Closed-form bounds for a C₂₂H₁₆ non-Kekulé diradical with four hexagons in the Hubbard model

The molecule is C₂₂H₁₆, with the SMILES C=Cc1ccc([CH]c2cc3c4c(cccc4c2)C=C[CH]3)cc1. Its 22 carbons, numbered in that order, have one π orbital each, and the 25 bonds are 1–2–…–17, 18–19–20, 21–22, 3–22, 6–21, 8–17, 10–20, 11–16 and 12–18. The Hamiltonian is H = −t Σ hᵢⱼ + U Σ nᵢ↑nᵢ↓, where hᵢⱼ = Σσ (c†ᵢσ cⱼσ + h.c.) hops along a bond. Here t = 1 and U = 12, so energies are in units of t.

We bracket E₀, the lowest energy of this finite lattice model with 22 π electrons, from the bond graph and its spectrum. Working figures are rounded, while bounds come from interval arithmetic.

Bounds are rounded outwards (lower ones down, upper ones up), and working figures to the nearest. Gaps and percentages come from the printed bounds, and a percentage after “at least” is rounded down.

The graph is bipartite, with the 12 atoms 1, 3, 5, 7, 9, 11, 13, 15, 17, 18, 20 and 21 on one sublattice and 10 on the other, so by Lieb's theorem the ground state has spin 1. Its adjacency matrix A has two zero eigenvalues, and the others are ±x, where y = x² solves y¹⁰ − 25y⁹ + 265y⁸ − … + 588 = 0. So x = 2.47758, 2.22271, 1.89246, 1.73205, 1.56244, 1.16258, 1 (three times) and 0.73954. Dropping the repulsion gives E₀ ≥ −2Σx ≥ −29.579.

At half filling the repulsion equals 6Σ(nᵢ − 1)². Give each atom all of its repulsion and half of each hop. Its d neighbours act as one orbital with hopping √d/2, so that star's lowest energy is 3 − √(9 + d). With one of degree 1, 14 of degree 2 and seven of degree 3, E₀ ≥ −0.1623 − 14×0.3167 − 7×0.4642 = −7.8455.

Langer and Mattis's bound splits H − 66 by spin, into two copies of Tσ + 3Σsᵢ(nᵢσ − ½), where Tσ is one spin's hopping and sᵢ = 2nᵢ,−σ − 1 = ±1 is conserved. With s the diagonal matrix of those signs, each is at least −½tr√(A² + 9 − 3(As + sA)). Changing sign on one sublattice reverses only the last term, so by concavity it can be dropped:
E₀ ≥ 66 − tr√(A² + 9) ≈ 66 − 2(3.8908 + 3.7337 + 3.5470 + 3.4641 + 3.3825 + 3.2174 + 3×3.1623 + 3.0898) − 2×3 = −7.6244, and the certified bound is E₀ ≥ −7.625.

For upper bounds, let the two spins fill the negative levels of −A with opposite staggered potentials ±Δ. At Δ = 5.8, with ω = √(x² + Δ²), each eigenvalue ±x contributes −x²/ω to the hopping energy and Δ/ω to the total staggered moment.

x | eigenvalues | ω | x²/ω | Δ/ω
2.47758 | 2 | 6.30701 | 0.97327 | 0.91961
2.22271 | 2 | 6.21132 | 0.79539 | 0.93378
1.89246 | 2 | 6.10093 | 0.58703 | 0.95067
1.73205 | 2 | 6.05310 | 0.49561 | 0.95819
1.56244 | 2 | 6.00676 | 0.40641 | 0.96558
1.16258 | 2 | 5.91537 | 0.22849 | 0.98050
1.00000 | 6 | 5.88558 | 0.16991 | 0.98546
0.73954 | 2 | 5.84696 | 0.09354 | 0.99197
0.00000 | 2 | 5.80000 | 0.00000 | 1.00000

The hopping energy is −8.17894, and the moment per atom is m = 0.968789. Each atom's double occupancy is (1 − mᵢ²)/4, and uneven moments only lower the total, so this spin-density wave's repulsion is at most 66(1 − m²) ≈ 4.05556, and E₀ ≤ −4.123. A self-consistent unrestricted determinant reaches −4.126, with |n↑ − n↓| = 0.99 (1), 0.97 (2, 4, 5, 7, 9, 13, 14, 15, 17, 18, 19, 20, 21, 22) and 0.96 (3, 6, 8, 10, 11, 12, 16) on the atoms in brackets.

A product of singlets puts the six-electron ground state on the hexagons {3, 4, 5, 6, 21, 22} and {8, 9, 10, 11, 16, 17} (at most −1.3998 each) and the two-electron one on 1–2, 12–18, 14–15 and 19–20 (6 − √40 = −0.3246 each), and leaves one electron on each of atoms 7 and 13. The other nine bonds average to zero, so E₀ ≤ −4.097.

With the unrestricted determinant, −7.625 ≤ E₀ ≤ −4.126, a gap of 85% of that state's binding energy from separate atoms. A matrix-product state of bond dimension 200 reaches −5.384, so at least 35% of that gap is on the upper side. The ground state is also a trial state at any other U′, with energy E₀ + (U′ − 12)D, where D = Σ⟨nᵢ↑nᵢ↓⟩. Langer and Mattis's bound is −12.196 at U′ = 6.5 and −3.446 at U′ = 28.5, so (−3.446 + 5.384)/16.5 ≤ D ≤ (−5.384 + 12.196)/5.5. The mean double occupancy D/22 therefore lies between 0.005 and 0.057.